A quantum dot of 20 unit cubes in two layers

Layer 1:
A B · ·
C D · ·
E F G H
I · · ·

Layer 2:
· J · ·
K L M ·
N O P Q
R · S T

Layers are stacked along z, with x to the right and y up the page. Bound the lowest eigenvalue λ of the continuum −∇² in the union of A to T, with ψ = 0 on its surface. How much does λ rise when one cube is removed?

Bounds, including those on each rise, are rounded outwards (lower ones down, upper ones up). Gaps and rises come from the printed bounds.

Enlarging the dot lowers λ, so the enclosing 4×4×2 box gives λ ≥ π²(1/16 + 1/16 + 1/4) ≥ 3.701. The ball of the same volume 20, with a radius just under 1.6839, lies lower too (Faber–Krahn), so λ ≥ π²/1.6839² ≥ 3.480. Along a wall-to-wall chord of length ℓ, the kinetic energy is at least π²/ℓ² per unit probability. Summed over the axis-parallel chords through a point, 1/ℓ² is 1/16 + 1/16 + 1/4 = 3/8 in E; 1/16 + 1/9 + 1/4 = 61/144 in F, N, O and P; 1/9 + 1/9 + 1/4 = 17/36 in K and L; 1/16 + 1/4 + 1/4 = 9/16 in C and Q; 1/9 + 1/4 + 1/4 = 11/18 in B and D; 1/9 + 1/9 + 1 = 11/9 in M; and no less in A, G, H, I, J, R, S and T. So λ ≥ 3π²/8 ≥ 3.701.

A plane section, which costs at least its own lowest level (certified separately), can replace two of the chords. Each cube then pays for its section and for the chord normal to it.

normal | sections and their lower bounds | a cheapest cube | λ ≥
x | ACEIKNR 3.49; BDFJLO 3.56; GMPS 8.10; HQT 9.58 | E: 3.49 + π²/16 | 4.10
y | EFGHNOPQ 3.08; CDKLM 4.69; ABJ 9.58; IR, ST 12.33 | E: 3.08 + π²/16 | 3.69
z | JKLMNOPQRST 2.93; ABCDEFGHI 3.40 | J: 2.93 + π²/4 | 5.39

The inscribed 2×2×2 box CDEFKLNO gives λ ≤ 3π²/4 ≤ 7.403. A better trial state mixes the normalized ground states of four boxes, each extended by zero: u₁ on CDEFKLNO (2×2×2, level 7.403), u₂ on EFGHNOPQ (4×1×2, level 12.96), u₃ on BDFJLO (1×3×2, level 13.44) and u₄ on KLMNOP (3×2×1, level 13.44). Where they overlap, (∫uᵢuⱼ, ∫∇uᵢ·∇uⱼ) is (0.360, 2.00) for u₁u₂; (0.486, 2.94) for u₁u₃ and u₁u₄; (0.207, 0.868) for u₂u₃; (0.321, 1.79) for u₂u₄; (0.348, 1.63) for u₃u₄. These are rounded to the safe side, and ψ = 20u₁ + 3u₂ + 2u₃ + 2u₄ has ∫ψ² ≥ 547.08 and ∫|∇ψ|² ≤ 3940.696, so λ ≤ 7.204.

Hersch's method gives each shared face its own number p, and adds p∫ψ² over that face to the energy on one side and −p∫ψ² on the other, which changes nothing in total. Each cube then separates into intervals with these Robin coefficients at their ends (∞ at walls), and λ is at least the lowest cube's level. The table gives each interval's two coefficients and its ground state, with rounded constants and coordinates measured within the cube, and adds up the exact levels, each rounded down.

cube | x ends: ground state | y | z | level ≥
A | (∞, −0.9): sin(0.542x) | (−2.1, ∞): sinh(2.03(1−y)) | (∞, ∞): sin(πz) | 0.29 − 4.12 + 9.86 = 6.03
B | (0.9, ∞): sin(1.99(1−x)) | (−1.4, ∞): sinh(1.14(1−y)) | (∞, 0.5): sin(1.84z) | 3.97 − 1.31 + 3.37 = 6.03
C | (∞, −0.5): sin(1.17x) | (0.2, 2.1): sin(1.21(1−y) + 0.52) | (∞, 0.4): sin(1.79z) | 1.35 + 1.46 + 3.20 = 6.01
D | (0.5, ∞): sin(1.84(1−x)) | (−0.1, 1.4): sin(0.892(1−y) + 0.57) | (∞, −0.3): sin(1.35z) | 3.37 + 0.79 + 1.82 = 5.98
E | (∞, 0): sin(πx/2) | (2.6, −0.2): sin(1.01y + 0.37) | (∞, 0): sin(πz/2) | 2.46 + 1.01 + 2.46 = 5.93
F | (0, 1.7): cos(1.03x) | (∞, 0.1): sin(1.63y) | (∞, −0.1): sin(1.50z) | 1.05 + 2.66 + 2.26 = 5.97
G | (−1.7, 1.5): cosh(1.71(1−x) + 1.4) | (∞, ∞): sin(πy) | (∞, −1.3): sinh(0.978z) | −2.92 + 9.86 − 0.96 = 5.98
H | (−1.5, ∞): sinh(1.29(1−x)) | (∞, ∞): sin(πy) | (∞, −1.6): sinh(1.43z) | −1.66 + 9.86 − 2.04 = 6.16
I | (∞, ∞): sin(πx) | (∞, −2.6): sinh(2.57y) | (∞, 0.1): sin(1.63z) | 9.86 − 6.61 + 2.66 = 5.91
J | (∞, ∞): sin(πx) | (−2.3, ∞): sinh(2.25(1−y)) | (−0.5, ∞): sin(1.17(1−z)) | 9.86 − 5.06 + 1.35 = 6.15
K | (∞, −0.5): sin(1.17x) | (0.3, ∞): sin(1.74(1−y)) | (−0.4, ∞): sin(1.26(1−z)) | 1.35 + 3.03 + 1.59 = 5.97
L | (0.5, 2.2): sin(1.37(1−x) + 0.56) | (−0.1, 2.3): sin(1.05(1−y) + 0.43) | (0.3, ∞): sin(1.74(1−z)) | 1.86 + 1.09 + 3.03 = 5.98
M | (−2.2, ∞): sinh(2.14(1−x)) | (−0.7, ∞): sin(0.921(1−y)) | (∞, ∞): sin(πz) | −4.58 + 0.84 + 9.86 = 6.12
N | (∞, 0.1): sin(1.63x) | (2.5, −0.3): sin(0.903y + 0.35) | (0, ∞): cos(πz/2) | 2.66 + 0.81 + 2.46 = 5.93
O | (−0.1, 1): cos(0.781x + 0.13) | (∞, 0.1): sin(1.63y) | (0.1, ∞): sin(1.63(1−z)) | 0.60 + 2.66 + 2.66 = 5.92
P | (−1, 1.9): sinh(0.882(1−x) + 0.50) | (2.9, 0.7): sin(1.52y + 0.48) | (1.3, ∞): sin(2.12(1−z)) | −0.78 + 2.30 + 4.49 = 6.01
Q | (−1.9, ∞): sinh(1.80(1−x)) | (1.5, ∞): sin(2.17(1−y)) | (1.6, ∞): sin(2.20(1−z)) | −3.24 + 4.72 + 4.83 = 6.31
R | (∞, ∞): sin(πx) | (∞, −2.5): sinh(2.46y) | (−0.1, ∞): sin(1.50(1−z)) | 9.86 − 6.08 + 2.26 = 6.04
S | (∞, 1.6): sin(2.20x) | (∞, −2.9): sinh(2.88y) | (∞, ∞): sin(πz) | 4.83 − 8.31 + 9.86 = 6.38
T | (−1.6, ∞): sinh(1.43(1−x)) | (∞, −1.5): sinh(1.29y) | (∞, ∞): sin(πz) | −2.04 − 1.66 + 9.86 = 6.16

Hence λ ≥ 5.91, set by I, which beats the planes' 5.39. Subdividing tightens this. Each row below uses the optimal p on its grid for the lower bound, and Rayleigh–Ritz with piecewise triquadratic functions for the upper one. Graded parts grow as 1:3:5 from both ends.

parts per side | numbers p | functions | lower | upper | gap/upper | time
1 | 31 | 65 | 5.99 | 6.55 | 8.5% | 10 ms
2 equal | 364 | 859 | 6.12 | 6.44 | 5.0% | 70 ms
4 equal | 3376 | 8471 | 6.25 | 6.40 | 2.3% | 0.8 s
4 graded | 3376 | 8471 | 6.290 | 6.389 | 1.5% | 0.8 s
6 graded | 11916 | 30515 | 6.332 | 6.383 | 0.80% | 8.4 s

Removing a cube can only raise λ. The same method encloses the new level, here for seven of the cubes, favouring the well-occupied ones, beside the (uncertified) probability that each held before. Rises are measured from [6.332, 6.383].

removed | probability | lower | upper | rise
B | 1.1% | 6.542 | 6.635 | 2.4% to 4.8%
D | 14% | 9.00 | 9.25 | 40% to 47%
F | 12% | 8.62 | 8.93 | 35% to 42%
K | 9.1% | 8.21 | 8.51 | 28% to 35%
L | 16% | 9.14 | 9.40 | 43% to 49%
N | 9.6% | 7.94 | 8.25 | 24% to 31%
O | 14% | 8.67 | 8.96 | 35% to 42%